Single positivity conditions for spinless fermions on a triangle with a tail

The c are fermion operators, and n = c†c. There are N particles. Enclose the lowest eigenvalue E₀ of
  (a) H = 3n₁n₂ + 2n₁n₃ + 2n₂n₃ + 2n₃n₄ − (c†₁c₂ + c†₁c₃ + c†₂c₃ + c†₃c₄ + h.c.); N = 2
  (b) H = 4n₁n₂ + 4n₁n₃ + 4n₂n₃ + 4n₃n₄ − (c†₁c₂ + c†₁c₃ + c†₂c₃ + c†₃c₄ + h.c.); N = 2

Bounds are rounded outwards (lower ones down, upper ones up). Percentages come from the rounded numbers as printed.

(a) H is unchanged by complex conjugation and the site permutation (1 2). Average the ground state over the group that these generate, and write ≃ between operators that then have equal means. Then H ≃ −2c†₁c₂ − 4c†₁c₃ − 2c†₃c₄ + 3n₁n₂ + 4n₁n₃ + 2n₃n₄. The aim is to write this as a constant plus positive multiples of operators P with ⟨P⟩ ≥ 0. Below, |A|² is A†A. The standard conditions D, Q and G are A†A for A made of cc, c†c† and c†c, while T1 and T2 are A†A + AA† for ccc and c†cc.

With inequalities on single sites and bonds, the operators are
  P₁ = n₁n₂ (D)
  P₂ = (1 − n₁)(1 − n₂) = 1 − n₁ − n₂ + n₁n₂ ≃ 1 − 2n₁ + n₁n₂ (Q)
  P₃ = |n₁(1 − n₂) − c†₁c₂|² = n₁ + n₂ − 2n₁n₂ − (c†₁c₂ + h.c.) ≃ 2n₁ − 2c†₁c₂ − 2n₁n₂
  P₄ = n₁n₃ (D)
  P₅ = (1 − n₁)(1 − n₃) = 1 − n₁ − n₃ + n₁n₃ (Q)
  P₆ = |n₁(1 − n₃) − c†₁c₃|² = n₁ + n₃ − 2n₁n₃ − (c†₁c₃ + h.c.) ≃ n₁ + n₃ − 2c†₁c₃ − 2n₁n₃
  P₇ = n₃n₄ (D)
  P₈ = (1 − n₃)(1 − n₄) = 1 − n₃ − n₄ + n₃n₄ (Q)
  P₉ = |n₃(1 − n₄) − c†₃c₄|² = n₃ + n₄ − 2n₃n₄ − (c†₃c₄ + h.c.) ≃ n₃ + n₄ − 2c†₃c₄ − 2n₃n₄
Then H ≃ 4P₁ + P₂ + P₃ + 6P₄ + 2P₅ + 2P₆ + 3P₇ + P₈ + P₉ − 4, so E₀ ≥ −4.

Allowing triangles too, the new operators are
  P₁₀ = Σn − 2 ≃ −2 + 2n₁ + n₃ + n₄ (mean 0)
  P₁₁ = |n₁(1 − n₃) − 2c†₁c₃|² = n₁ + 4n₃ − 5n₁n₃ − (2c†₁c₃ + h.c.) ≃ n₁ + 4n₃ − 4c†₁c₃ − 5n₁n₃
  P₁₂ = |2n₃(1 − n₄) − c†₃c₄|² = 4n₃ + n₄ − 5n₃n₄ − (2c†₃c₄ + h.c.) ≃ 4n₃ + n₄ − 4c†₃c₄ − 5n₃n₄
  P₁₃ = |c₁ + c₂ − 2c₃|² = n₁ + n₂ + 4n₃ + (c†₁c₂ − 2c†₁c₃ − 2c†₂c₃ + h.c.) ≃ 2n₁ + 4n₃ + 2c†₁c₂ − 8c†₁c₃
  P₁₄ = |2c†₁ + 2c†₂ + c†₃|² = 9 − 4n₁ − 4n₂ − n₃ − (4c†₁c₂ + 2c†₁c₃ + 2c†₂c₃ + h.c.) ≃ 9 − 8n₁ − n₃ − 8c†₁c₂ − 8c†₁c₃
  P₁₅ = n₁n₂n₃ + (1 − n₁)(1 − n₂)(1 − n₃) = 1 − n₁ − n₂ − n₃ + n₁n₂ + n₁n₃ + n₂n₃ ≃ 1 − 2n₁ − n₃ + n₁n₂ + 2n₁n₃ (T1)
Then 50H ≃ 10P₇ + 215P₈ + 190P₁₀ + 20P₁₁ + 25P₁₂ + 2P₁₃ + 13P₁₄ + 150P₁₅ − 102, so E₀ ≥ −2.04.

For an upper bound, take the state (unnormalized; a ket lists its sites' occupations, and its own creation operators stand in the order of those sites):
  2|1010⟩ + 6|1001⟩ + 2|0110⟩ + 6|0101⟩ + 3|0011⟩ on sites 1, 2, 3 and 4, with ⟨c†₁c₂⟩ = 40/89, ⟨c†₁c₃⟩ = ⟨c†₂c₃⟩ = 18/89, ⟨c†₃c₄⟩ = 24/89, ⟨n₁n₂⟩ = 0, ⟨n₁n₃⟩ = ⟨n₂n₃⟩ = 4/89, ⟨n₃n₄⟩ = 9/89
This gives −2·(40/89) − 4·(18/89) − 2·(24/89) = −200/89 from the hopping and 4·(4/89) + 2·(9/89) = 34/89 from the interaction. So ⟨H⟩ = −166/89 ≤ −1.8651.

Hence −2.04 ≤ E₀ ≤ −1.8651, a gap of 7.8% of the energy that the trial state gains by hopping (2.247). Numerically (uncertified) E₀ ≈ −1.8662, so the lower bound has over 99% of the slack.

(b) Average as before. Then H ≃ −2c†₁c₂ − 4c†₁c₃ − 2c†₃c₄ + 4n₁n₂ + 8n₁n₃ + 4n₃n₄.

With inequalities on single sites and bonds, the operators are
  P₁ = n₁n₂ (D)
  P₂ = (1 − n₁)(1 − n₂) = 1 − n₁ − n₂ + n₁n₂ ≃ 1 − 2n₁ + n₁n₂ (Q)
  P₃ = |n₁(1 − n₂) − c†₁c₂|² = n₁ + n₂ − 2n₁n₂ − (c†₁c₂ + h.c.) ≃ 2n₁ − 2c†₁c₂ − 2n₁n₂
  P₄ = n₁n₃ (D)
  P₅ = (1 − n₁)(1 − n₃) = 1 − n₁ − n₃ + n₁n₃ (Q)
  P₆ = |n₁(1 − n₃) − c†₁c₃|² = n₁ + n₃ − 2n₁n₃ − (c†₁c₃ + h.c.) ≃ n₁ + n₃ − 2c†₁c₃ − 2n₁n₃
  P₇ = n₃n₄ (D)
  P₈ = (1 − n₃)(1 − n₄) = 1 − n₃ − n₄ + n₃n₄ (Q)
  P₉ = |n₃(1 − n₄) − c†₃c₄|² = n₃ + n₄ − 2n₃n₄ − (c†₃c₄ + h.c.) ≃ n₃ + n₄ − 2c†₃c₄ − 2n₃n₄
Then H ≃ 5P₁ + P₂ + P₃ + 10P₄ + 2P₅ + 2P₆ + 5P₇ + P₈ + P₉ − 4, so E₀ ≥ −4.

Allowing triangles too, the new operators are
  P₁₀ = Σn − 2 ≃ −2 + 2n₁ + n₃ + n₄ (mean 0)
  P₁₁ = |n₁(1 − n₃) − 2c†₁c₃|² = n₁ + 4n₃ − 5n₁n₃ − (2c†₁c₃ + h.c.) ≃ n₁ + 4n₃ − 4c†₁c₃ − 5n₁n₃
  P₁₂ = |2n₃(1 − n₄) − c†₃c₄|² = 4n₃ + n₄ − 5n₃n₄ − (2c†₃c₄ + h.c.) ≃ 4n₃ + n₄ − 4c†₃c₄ − 5n₃n₄
  P₁₃ = |3n₃(1 − n₄) − c†₃c₄|² = 9n₃ + n₄ − 10n₃n₄ − (3c†₃c₄ + h.c.) ≃ 9n₃ + n₄ − 6c†₃c₄ − 10n₃n₄
  P₁₄ = |2c†₁ + 2c†₂ + c†₃|² = 9 − 4n₁ − 4n₂ − n₃ − (4c†₁c₂ + 2c†₁c₃ + 2c†₂c₃ + h.c.) ≃ 9 − 8n₁ − n₃ − 8c†₁c₂ − 8c†₁c₃
  P₁₅ = n₁n₂n₃ + (1 − n₁)(1 − n₂)(1 − n₃) = 1 − n₁ − n₂ − n₃ + n₁n₂ + n₁n₃ + n₂n₃ ≃ 1 − 2n₁ − n₃ + n₁n₂ + 2n₁n₃ (T1)
Then 28H ≃ 70P₄ + 53P₇ + 144P₈ + 133P₁₀ + 14P₁₁ + 5P₁₂ + 6P₁₃ + 7P₁₄ + 112P₁₅ − 53, so E₀ ≥ −53/28 ≥ −1.8929.

For an upper bound, take the state:
  |1010⟩ + 5|1001⟩ + |0110⟩ + 5|0101⟩ + 2|0011⟩ on sites 1, 2, 3 and 4, with ⟨c†₁c₂⟩ = 13/28, ⟨c†₁c₃⟩ = ⟨c†₂c₃⟩ = ⟨c†₃c₄⟩ = 5/28, ⟨n₁n₂⟩ = 0, ⟨n₁n₃⟩ = ⟨n₂n₃⟩ = 1/56, ⟨n₃n₄⟩ = 1/14
This gives −2·(13/28) − 6·(5/28) = −2 from the hopping and 8·(1/56) + 4·(1/14) = 3/7 from the interaction. So ⟨H⟩ = −11/7 ≤ −1.5714.

Hence −1.8929 ≤ E₀ ≤ −1.5714, a gap of 16% of the energy that the trial state gains by hopping (2). Numerically E₀ ≈ −1.5771, so the lower bound has 98% of the slack.